Completing the square for a rounded linear potential in three dimensions

(a) A particle in three dimensions has H = −∇² + V with V = 9√(1 + r²) (ħ²/2m = 1). E₀ is its lowest energy with angular momentum ℓ = 1. Bound E₀ from below by factorizing H, and from above by a trial state.
(b) As in (a), with ℓ = 2.
(c) As in (a), with ℓ = 3.

Bounds are rounded outwards (lower ones down, upper ones up). Gaps, and the percentages by which bounds miss, come from the rounded numbers as printed.

(a) Writing ψ = rYf(r), with Y a spherical harmonic, makes f a radial function in 5 dimensions, with ∇²f = f″ + 4f′/r and weight r⁴. Put y = 1/√(1 + r²) ∈ (0, 1], so that y′ = −ry³, r² = 1/y² − 1 and V = 9/y.

For real W(r), integrating ‖f′ + Wf‖² by parts gives H = A†A + U, with A = d/dr + W and U = V + div W − W², where div W = W′ + 4W/r. As A†A ≥ 0, E₀ ≥ inf U, and a number lies under U if the difference can be written with no negative term.

With W = ary, U = 9/y − a² + 4ay + a²y² + ay³, and inf U is largest near a = 2.50. For W = 5ry/2,
  div W = 10y + 5y³/2 and W² = 25/4 − 25y²/4
  U = 9/y − 25/4 + 10y + 25y²/4 + 5y³/2
  y(U − 209/12) = 9 − 71y/3 + 10y² + 25y³/4 + 5y⁴/2 = (y − 2/3)²(26/9 + 115y/12 + 5y²/2) + (169/9)(y − 25/39)² ≥ 0
so E₀ ≥ 209/12 > 17.41.

With W = r(ay + by²), U = 9/y − a² + (4a − 2ab)y + (a² − b² + 3b)y² + (2ab + a)y³ + (b² + 2b)y⁴, and inf U is largest near a = 3.97 and b = −2.18. For W = r(19y/5 − 2y²),
  div W = 76y/5 − 6y² + 19y³/5 − 4y⁴ and W² = 361/25 − 76y/5 − 261y²/25 + 76y³/5 − 4y⁴
  U = 9/y − 361/25 + 152y/5 + 111y²/25 − 57y³/5
  y(U − 143/8) = 9 − 6463y/200 + 152y²/5 + 111y³/25 − 57y⁴/5 = (y − 5/8)²[(1 − y)(2121/100 + 57y/5) + 609/1600] + (y − 3/4)² + 15/4096 + 17y/3200 ≥ 0
so E₀ ≥ 143/8 > 17.87.

Upper bound. The mean energy of any trial state is at least E₀. Take f = φ = y⁵, so that f′/φ = −5ry². Averaging over the normalized φ², ⟨yⁿ⁺²⟩/⟨yⁿ⟩ = (n + 5)/(n + 10) and ⟨y⟩ = 2048/(945π) (a ratio of beta functions), so ⟨1/y⟩ = 512/(105π), ⟨y²⟩ = 1/2 and ⟨y⁴⟩ = 7/24. Then
  kinetic = ⟨25y² − 25y⁴⟩ = 25/2 − 175/24 = 125/24
  potential = ⟨9/y⟩ = 1536/(35π)
and E₀ ≤ 125/24 + 1536/(35π) < 19.18.

So 17.87 ≤ E₀ ≤ 19.18, a gap of 14% of the height above the bottom of the well (9.16). Numerically (uncertified) E₀ ≈ 18.156. On the same scale the lower bounds 17.41 and 17.87 miss it by 8.1% and 3.1%, and the upper by 11%. In the numerical state, and for the last W, ⟨A†A⟩ makes up 9% of E₀ − 143/8 and ⟨U − 143/8⟩ the other 91%.

(b) Writing ψ = r²Yf(r), with Y a spherical harmonic, makes f a radial function in 7 dimensions, with ∇²f = f″ + 6f′/r and weight r⁶.

For real W(r), integrating ‖f′ + Wf‖² by parts gives H = A†A + U, with A = d/dr + W and U = V + div W − W², where div W = W′ + 6W/r.

With W = ary, U = 9/y − a² + 6ay + a²y² + ay³, and inf U is largest near a = 2.71. For W = 3ry,
  div W = 18y + 3y³ and W² = 9 − 9y²
  U = 9/y − 9 + 18y + 9y² + 3y³
  y(U − 819/40) = 9 − 1179y/40 + 18y² + 9y³ + 3y⁴ = 3(y² + 3y/2 − 9/8)² + 18(y − 43/80)² + 9/3200 ≥ 0
so E₀ ≥ 819/40 > 20.47.

Upper bound. Take f = φ = y⁶, so that f′/φ = −6ry². Averaging over the normalized φ², ⟨yⁿ⁺²⟩/⟨yⁿ⟩ = (n + 5)/(n + 12) and ⟨y⟩ = 4096/(2079π) (a ratio of beta functions), so ⟨1/y⟩ = 1024/(189π), ⟨y²⟩ = 5/12 and ⟨y⁴⟩ = 5/24. Then
  kinetic = ⟨36y² − 36y⁴⟩ = 15 − 15/2 = 15/2
  potential = ⟨9/y⟩ = 1024/(21π)
and E₀ ≤ 15/2 + 1024/(21π) < 23.03.

So 20.47 ≤ E₀ ≤ 23.03, a gap of 21% of the height above the bottom of the well (12.4). Numerically (uncertified) E₀ ≈ 21.400. On the same scale the lower bound misses it by 7.5%, and the upper by 13%. In the numerical state, ⟨A†A⟩ makes up 12% of E₀ − 819/40 and ⟨U − 819/40⟩ the other 88%.

(c) Writing ψ = r³Yf(r), with Y a spherical harmonic, makes f a radial function in 9 dimensions, with ∇²f = f″ + 8f′/r and weight r⁸.

For real W(r), integrating ‖f′ + Wf‖² by parts gives H = A†A + U, with A = d/dr + W and U = V + div W − W², where div W = W′ + 8W/r.

With W = ary, U = 9/y − a² + 8ay + a²y² + ay³, and inf U is largest near a = 2.89. For W = 3ry,
  div W = 24y + 3y³ and W² = 9 − 9y²
  U = 9/y − 9 + 24y + 9y² + 3y³
  y(U − 118/5) = 9 − 163y/5 + 24y² + 9y³ + 3y⁴ = (y − 1/2)²(164/5 + 12y + 3y²) + (49/20)(y − 4/7)² ≥ 0
so E₀ ≥ 118/5 = 23.6.

With W = r(ay + by²), U = 9/y − a² + (8a − 2ab)y + (a² − b² + 7b)y² + (2ab + a)y³ + (b² + 2b)y⁴, and inf U is largest near a = 4.20 and b = −2.52. For W = r(4y − 11y²/5),
  div W = 32y − 77y²/5 + 4y³ − 22y⁴/5 and W² = 16 − 88y/5 − 279y²/25 + 88y³/5 − 121y⁴/25
  U = 9/y − 16 + 248y/5 − 106y²/25 − 68y³/5 + 11y⁴/25
  y(U − 481/20) = 9 − 801y/20 + 248y²/5 − 106y³/25 − 68y⁴/5 + 11y⁵/25 = (y − 1/2)²[(1 − y)[y(318/25 − 11y/25) + 3023/100] + 15151/5600] + (13689/5600)(y − 131/234)² ≥ 0
so E₀ ≥ 481/20 = 24.05.

Upper bound. Take f = φ = y⁷, so that f′/φ = −7ry². Averaging over the normalized φ², ⟨yⁿ⁺²⟩/⟨yⁿ⟩ = (n + 5)/(n + 14) and ⟨y⟩ = 16384/(9009π) (a ratio of beta functions), so ⟨1/y⟩ = 4096/(693π), ⟨y²⟩ = 5/14 and ⟨y⁴⟩ = 5/32. Then
  kinetic = ⟨49y² − 49y⁴⟩ = 35/2 − 245/32 = 315/32
  potential = ⟨9/y⟩ = 4096/(77π)
and E₀ ≤ 315/32 + 4096/(77π) < 26.78.

So 24.05 ≤ E₀ ≤ 26.78, a gap of 18% of the height above the bottom of the well (15.5). Numerically (uncertified) E₀ ≈ 24.468. On the same scale the lower bounds 23.60 and 24.05 miss it by 5.6% and 2.7%, and the upper by 15%. In the numerical state, and for the last W, ⟨A†A⟩ makes up 10% of E₀ − 481/20 and ⟨U − 481/20⟩ the other 90%.